Onsager's bound for 38 line charges in an anisotropic harmonic trap

38 classical line charges (or point vortices) move in a plane: 30 of kind A (charge q = 1) and 8 of kind B (charge q = 3). A pair at distance r has the energy −qq′ ln r, and the trap gives each particle q(x² + 16y²)/2. Enclose the lowest energy E₀.

Bounds are rounded outwards (lower ones down, upper ones up). Gaps come from the printed bounds, and shares of the gap are rounded so that they add up.

Onsager's idea is to smear each charge over a disc of radius a. By Newton's theorem that can only lower the repulsions, and it adds the self-energy q²(1/8 − ½ ln a). The result is a charged fluid, whose energy is convex in its density, so it can't lie below the fluid's equilibrium.

The fluid. A uniform ellipse with charge Q = 54 and semi-axes X, Y has the inner field 2Q(x/X, y/Y)/(X + Y). To cancel the trap it needs X(X + Y) = 108 and Y(X + Y) = 27/4. So (X + Y)² = 459/4, X = 10.082 and Y = 0.6301. Its energy is Q²[3/8 − ½ ln((X + Y)/2)] = 2916[3/8 − ¼ ln(459/16)] = −1353.36.

Smearing also raises a particle's trap energy by (17/8)qa². The two costs are least at a² = (2/17)q, when the disc has the fluid's density, and then total q²(3/8 − ½ ln a). The table uses the unrounded a.
kind | a | cost each | cost in all
A | 0.343 | 0.91002 | 27.30
B | 0.5941 | 5.71827 | 45.75
Subtracting 73.05 gives E₀ ≥ −1426.41.

The best of 300 numerical descents gives −1426.41 ≤ E₀ ≤ −1424.95. Smearing adds 3.000 to each of its second moments Σqx², which the table compares with the fluid's.
axis | fluid's edge | farthest particle | fluid's moment | crystal's | smeared crystal's
x | 10.08 | 9.46 | 1372 | 1367 | 1370
y | 0.63 | 0.39 | 5.360 | 2.500 | 5.500

Overlapping discs account for 3.7% of the gap (uncertified, from unrounded values): 25 AA pairs within 0.69, the closest at 0.54 (1.8%); 21 AB pairs within 0.94, the closest at 0.79 (1.9%) and 1 BB pair within 1.19, the closest at 1.13 (under 0.1%). The rest is the smeared crystal's energy above the fluid's. Relative to Σq² = 102, the gap is 1.4%. Other shapes, each at its best size, do no better:
smearing | lower bound | gap
hollow rings | −1431.34 | 6.3%
Gaussian clouds | −1428.38 | 3.4%
discs of one radius, 0.471 | −1429.97 | 4.9%